A moment bootstrap for the t–J model on the square lattice at n = 4/5

Spin-½ electrons move on an infinite two-dimensional lattice, and the operators c are projected so that no site is doubly occupied. The bond vectors, in the lattice basis, are (1,0), (0,1). Each site has four bonds.

  H = Σ_bonds [−t T_ij + J(S_i·S_j − (1/4) n_i n_j)],

with T_ij = Σ_σ (c†_iσ c_jσ + h.c.), n_i = n_i↑ + n_i↓ and S_i the spin at i. Here t = 1 and J = 0.4. There are n = 4/5 electrons per site, and e is the ground-state energy per site. Which families of operators raise the lower bound on e most?

Bounds on e are rounded outwards (lower ones down, upper ones up), and a tiny safety margin can shift even round values. Gaps and percentages come from the rounded bounds.

For any operators O_a, the matrix ⟨O_a† O_b⟩ is positive semidefinite. The expectation values (moments) of a ground state averaged over the symmetries of H obey this. So the least energy of all symmetric moments that do, and that have the given density, is a lower bound, which a sum of squares certifies. Sites are named by position, so 10 is the site at (1,0). The equation of motion
  [c↑(11), H] = −[c↑(01) + c↑(10) + c↑(12) + c↑(21)] − 0.1 [n(01) + n(10) + n(12) + n(21)] c↑(11) + 0.2([S(01) + S(10) + S(12) + S(21)]·σ c(11))↑ + 0.5 n(11) [c↑(01) + c↑(10) + c↑(12) + c↑(21)] − (S(11)·σ [c(01) + c(10) + c(12) + c(21)])↑
suggests which O to try, with σ the Pauli matrices.

Positive density matrices on single bonds, kept throughout, give e ≥ −1.2801. At that optimum the amplitudes g = ⟨c†_i↑ c_j↑⟩ around a site have Σg² = 4 × 0.100² ≈ 0.040, within Pauli's limit ⟨n↑⟩(1 − ⟨n↑⟩) = 0.400 × 0.600 ≈ 0.240. Operators are taken from windows: those of radius 0 to 6, counted in bonds, around the site 00 hold 1, 5, 13, 25, 41, 61 and 85 sites. Taking as O every c_i and c†_i in the largest window gains nothing at this precision. That optimum has Σg² = 4 × 0.100² ≈ 0.040. The site is empty, spin up or spin down with probabilities 0.200, 0.400 and 0.400, and Cauchy–Schwarz limits Σg² to 0.200 × 0.400 ≈ 0.080.

Upper bounds come from trial states. Uncorrelated sites, filled at random, have energy −0.128. A Fermi sea with one fixed spin direction on each site in a quadrupled cell (a net spin of 0.15 per site, densities that differ by up to 0.44 on equivalent sites) gives e ≤ −0.5901. Separate strips holding 7/8 of the bonds, in matrix-product states of bond dimension 120, give e ≤ −0.7254. A gap is the distance from a lower bound to −0.7254, relative to the energy −0.128 + 0.7254 = 0.5974 gained over the uncorrelated sites.

Each round now tries every remaining family and keeps the best. One-site operators fill the window of radius 3, and the others that of radius 2, which has 16 bonds. Here a pair i, j is a bond; l is two bonds from i; ñ_i = n_i − 2/3. Adjoints and all spin components are included. The 4-site ρ is the density matrix of the sites 00 01 10 11. A ground state also has ⟨[H, O]⟩ = 0, which is tried for number-conserving O of low degree whose equation needs no new moments. Each entry is the rise of the rounded lower bound, in percent of the distance 0.5547 from −1.2801 to the upper bound, and 0 stands for anything under 0.05.
family | new moments at first | round 1 | round 2 | round 3 | round 4
{n_i, S_i, c†_i c_j} | 99 | 26.2 | 0 | 0.8 | 0
c_i c_j | 24 | 0 | 2.1 | 0.6 | 0
ñ_i c_j | 104 | 3.5 | 2.6 | 1.9 | kept
S_i c_j | 135 | 64.5 | kept | kept | kept
S_i S_j | 33 | 20.8 | 0 | 0 | 0
ñ_i ñ_j | 14 | 0 | 0 | 0 | 0
c†_i c_l | 97 | 0 | 0 | 0 | 0
c_i c_l | 61 | 0 | 0 | 0.7 | 0
ñ_i c_l | 205 | 0 | 0.1 | 1.3 | 0.4
S_i c_l | 279 | 0 | 5.7 | kept | kept
4-site ρ | 24 | 54.6 | 1.3 | 0.8 | 0.1
⟨[H, O]⟩ = 0 | 0 | no equations | no equations | no equations | no equations
Once S_i c_j is in, the gain from S_i c_l grows from 0% to 5.7%. Once S_i c_j is in, the gain from c_i c_j grows from 0% to 2.1%. Most of what 4-site ρ offered in round 1 is also supplied by S_i c_j. Most of what {n_i, S_i, c†_i c_j} offered in round 1 is also supplied by S_i c_j.

In the ladder each row adds to those above it. The last columns are some uncertified means at one optimum. Sums and limits use their unrounded values.
added | moments | largest matrix | seconds for this solve alone | lower bound | gap | T_ij | S_i·S_j | n_i n_j | Σg² | its Cauchy–Schwarz limit
bonds only | 4 | 2 | <0.1 | −1.2801 | 93% | 0.400 | −0.450 | 0.600 | 0.040 | 0.080
c_i | 51 | 85 | 0.1 | −1.2801 | 93% | 0.400 | −0.450 | 0.600 | 0.040 | 0.080
S_i c_j | 186 | 117 | 0.7 | −0.9221 | 33% | 0.315 | −0.215 | 0.600 | 0.025 | 0.080
S_i c_l | 584 | 169 | 4 | −0.8905 | 28% | 0.304 | −0.199 | 0.615 | 0.023 | 0.080
ñ_i c_j | 794 | 201 | 9 | −0.8798 | 26% | 0.299 | −0.198 | 0.619 | 0.022 | 0.080
ñ_i c_l | 1224 | 253 | 15 | −0.8776 | 25% | 0.299 | −0.195 | 0.620 | 0.022 | 0.080
all the others at once | 1659 | 253 | 17 | −0.8769 | 25% | 0.299 | −0.195 | 0.620 | 0.022 | 0.080
A spin with four neighbours has Σ_j S_i·S_j ≥ −1.5. In the row 'c_i', a site holds a spin with probability 0.800, which allows −1.200, yet the sum is −1.800. The later rows respect this to 0.01.

From the bound −0.8776 after round 4, leaving out S_i c_j costs 0.3612; c_i costs 0.1097; S_i c_l costs 0.0283; ñ_i c_j costs 0.0056; ñ_i c_l costs 0.0022.

The gap 0.1515 of the best bound splits among the terms of H by the difference of their uncertified means:
term | coefficient per site | mean in the bound | in the best trial state | part of the gap
T_ij | −2 | 0.2986 | 0.2404 | 0.1164
S_i·S_j | 0.8 | −0.1946 | −0.1492 | 0.0363
n_i n_j | −0.2 | 0.6199 | 0.6263 | −0.0013
These approximate parts add up to 0.1514.

Result: −0.8769 ≤ e ≤ −0.7254, a gap of 25%. The best mean-field energy found, −0.5901, is too high by 0.1353 to 0.2868.